Handy–Bessis bounds for the potential −1/r + 0.5r³ (two dimensions, ℓ = 2)

A particle in two dimensions has H = ½p² + V(r), with V = −1/r + 0.5r³ and ħ = m = 1. Its angular momentum is ℓ = 2. Bound the lowest level of this sector, E₀.

Bounds, including derived ones, are rounded outwards (lower ones down, upper ones up). Widths and widening factors come from the printed numbers.

The reduced radial function u obeys −0.5u″ + Uu = Eu, with U = 1.875r⁻² − r⁻¹ + 0.5r³, and vanishes at the origin like r^(5/2). The lowest state has no node, so μₜ = ∫rᵗ Gu dr, with G = r^(5/2), are the moments of a positive measure. For a test function Gh, (H − E)Gh = GR with
  R = −0.5h″ − 2.5r⁻¹h′ + (0.5r³ − r⁻¹ − E)h.
At E = E₀, ∫GRu dr = 0. Taking h = rᵗ gives
  0.5μₜ₊₃ − Eμₜ − μₜ₋₁ − 0.5t(t + 4)μₜ₋₂ = 0
With μ₀ = 1, in terms of E, μ₁, μ₋₁ and μ₂,
  μ₃ = 2E + 2μ₋₁
  μ₄ = 2 + 2Eμ₁ + 5μ₋₁
  μ₅ = 12 + 2μ₁ + 2Eμ₂
  μ₆ = 4E² + 21μ₁ + 4Eμ₋₁ + 2μ₂

Their Hankel matrix must be positive, also when weighted by r⁻¹. For instance,
  μ₁μ₃ − μ₂² = 2Eμ₁ + 2μ₁μ₋₁ − μ₂² ≥ 0
  μ₂μ₄ − μ₃² = −4E² + 2μ₂ − 8Eμ₋₁ + 2Eμ₁μ₂ + 5μ₂μ₋₁ − 4μ₋₁² ≥ 0
Where that fails, some h has R > 0, which the integral above forbids at E₀. At E = 2,
  h = r³ + 100r² − 500r + 640
  h′ = 3r² + 200r − 500
  h″ = 6r + 200
  R = 0.5r⁶ + 50r⁵ − 250r⁴ + 318r³ − 201r² + 889.5r − 1380 + 610r⁻¹
R is positive for r > 0, with minimum 29 at r ≈ 2.38. As h > 0 too, the local energy E + R/h exceeds E, and E₀ > 2 (Barta).
At E = 4.6,
  h = r⁵ + 200r⁴ − 1400r³ + 2600r² + 700r − 3940
  h′ = 5r⁴ + 800r³ − 4200r² + 5200r + 700
  h″ = 20r³ + 2400r² − 8400r + 5200
  R = 0.5r⁸ + 100r⁷ − 700r⁶ + 1295.4r⁵ − 571r⁴ + 4247.5r³ − 13760r² + 8880r + 1824 + 2190r⁻¹
R is positive for r > 0, with minimum 34 at r ≈ 1.90. Here h changes sign at r ≈ 2.17. Kept only where h < 0, so that hR < 0, the test function is a trial state of energy below E, so E₀ < 4.6.
The table has the best bounds found as more moments are used, each with an exactly checked h. Diagonalization guides the search for E. The interval's width is relative to the first excitation energy in this sector, E₁ − E₀ ≈ 3.41.

moments up to | matrix size | E₀ | width | seconds
r⁴ | 3 | none | — | 0.02
r⁶ | 4 | [2.2, 73.8] | 21 | 0.08
r⁸ | 5 | [2.88, 4.1] | 0.36 | 0.05
r¹⁰ | 6 | [2.89, 3.024] | 0.039 | 0.05
r¹² | 7 | [2.985, 3.006] | 0.0062 | 0.06
r¹⁴ | 8 | [2.9901, 2.9932] | 9.1×10⁻⁴ | 0.07
r¹⁶ | 9 | [2.99111, 2.99173] | 1.8×10⁻⁴ | 0.09
r²⁰ | 11 | [2.991578, 2.9915996] | 6.3×10⁻⁶ | 0.1
r²⁴ | 13 | [2.99159476, 2.99159517] | 1.2×10⁻⁷ | 0.2

With moments up to r¹⁰: leaving out the matrix weighted by r⁻¹ widens the interval to [2.89, 3.032], by a factor of 1.06. Any positive factor may multiply both the measure and the test function, which changes the recursion. With moments up to r¹⁰, and factors scaled to the diagonalized state's size:

factor | E₀ | width
exp(−r) | [2.973, 3.05] | 0.023
exp(−2r) | [2.965, 3.008] | 0.013
exp(−6r) | [2.92, 3.08] | 0.047
exp(−0.3r²) | [2.9886, 3.001] | 0.0036
exp(−r²) | [2.9910, 2.99168] | 2.0×10⁻⁴
exp(−2r²) | [−216.9, 3.23] | 65

With the factor exp(−r²),
  R = −0.5h″ + (2r − 2.5r⁻¹)h′ + (0.5r³ − 2r² + 6 − r⁻¹ − E)h
  0.5μₜ₊₃ − 2μₜ₊₂ + [2(t + 3) − E]μₜ − μₜ₋₁ − 0.5t(t + 4)μₜ₋₂ = 0
At E = 2.93,
  h = r³ + 2000r² − 2300r + 5600
  h′ = 3r² + 4000r − 2300
  h″ = 6r + 4000
  R = 0.5r⁶ + 998r⁵ − 5150r⁴ + 7409.07r³ + 2939r² − 13671.5r + 7492 + 150r⁻¹
R is positive for r > 0, with minimum 52 at r ≈ 1.19. Also h > 0, so E₀ > 2.93.
At E = 2.993,
  h = r⁵ − 5.8r⁴ + 12.6r³ − 31.5r² + 22.2r − 55.86
  h′ = 5r⁴ − 23.2r³ + 37.8r² − 63r + 22.2
  h″ = 20r³ − 69.6r² + 75.6r − 63
  R = 0.5r⁸ − 4.9r⁷ + 17.9r⁶ − 27.943r⁵ + 9.2594r⁴ + 24.4582r³ − 28.8005r² + 10.3554r − 1.17102 + 0.36r⁻¹
R is positive for r > 0, with minimum 0.0063 at r ≈ 1.59. Here h changes sign at r ≈ 4.45, so E₀ < 2.993.

moments up to | E₀ with this factor | width | seconds
r⁴ | ≤ 4.4 | — | 0.03
r⁶ | [2.945, 3.12] | 0.051 | 0.04
r⁸ | [2.979, 2.9927] | 0.0040 | 0.05
r¹⁰ | [2.9910, 2.99168] | 2.0×10⁻⁴ | 0.05
r¹² | [2.9915932, 2.991618] | 7.3×10⁻⁶ | 0.06
r¹⁴ | [2.9915941, 2.9915957] | 4.7×10⁻⁷ | 0.07
r¹⁶ | [2.99159496, 2.99159504] | 2.3×10⁻⁸ | 0.09

Let E* be the lowest level for ℓ = 3. With test functions r^(7/2) exp(−r²) h,
  R = −0.5h″ + (2r − 3.5r⁻¹)h′ + (0.5r³ − 2r² + 8 − r⁻¹ − E)h
  0.5μₜ₊₃ − 2μₜ₊₂ + [2(t + 4) − E]μₜ − μₜ₋₁ − 0.5t(t + 6)μₜ₋₂ = 0
  μ₃ = −16 + 2E + 2μ₋₁ + 4μ₂
  μ₄ = −62 + 8E − 20μ₁ + 2Eμ₁ + 15μ₋₁ + 16μ₂
  μ₅ = −232 + 32E − 78μ₁ + 8Eμ₁ + 60μ₋₁ + 40μ₂ + 2Eμ₂
At E = 4.62,
  h = r³ + 4000r² − 3500r + 12000
  h′ = 3r² + 8000r − 3500
  h″ = 6r + 8000
  R = 0.5r⁶ + 1998r⁵ − 9750r⁴ + 13009.38r³ + 5519r² − 22843.5r + 12060 + 250r⁻¹
R is positive for r > 0, with minimum 34 at r ≈ 1.25. Also h > 0, so E* > 4.62.
At E = 4.9,
  h = r³ − 5r² + 2r − 10
  h′ = 3r² − 10r + 2
  h″ = 6r − 10
  R = 0.5r⁶ − 4.5r⁵ + 11r⁴ + 0.1r³ − 16.5r² + 1.7r + 7 + 3r⁻¹
R is positive for r > 0, with minimum 0.96 at r ≈ 1.27. Here h changes sign at r ≈ 5.00, so E* < 4.9.
Moments up to r¹⁶ put E* in [4.64197650, 4.64197662], and E* − E₀ in [1.65038146, 1.65038166].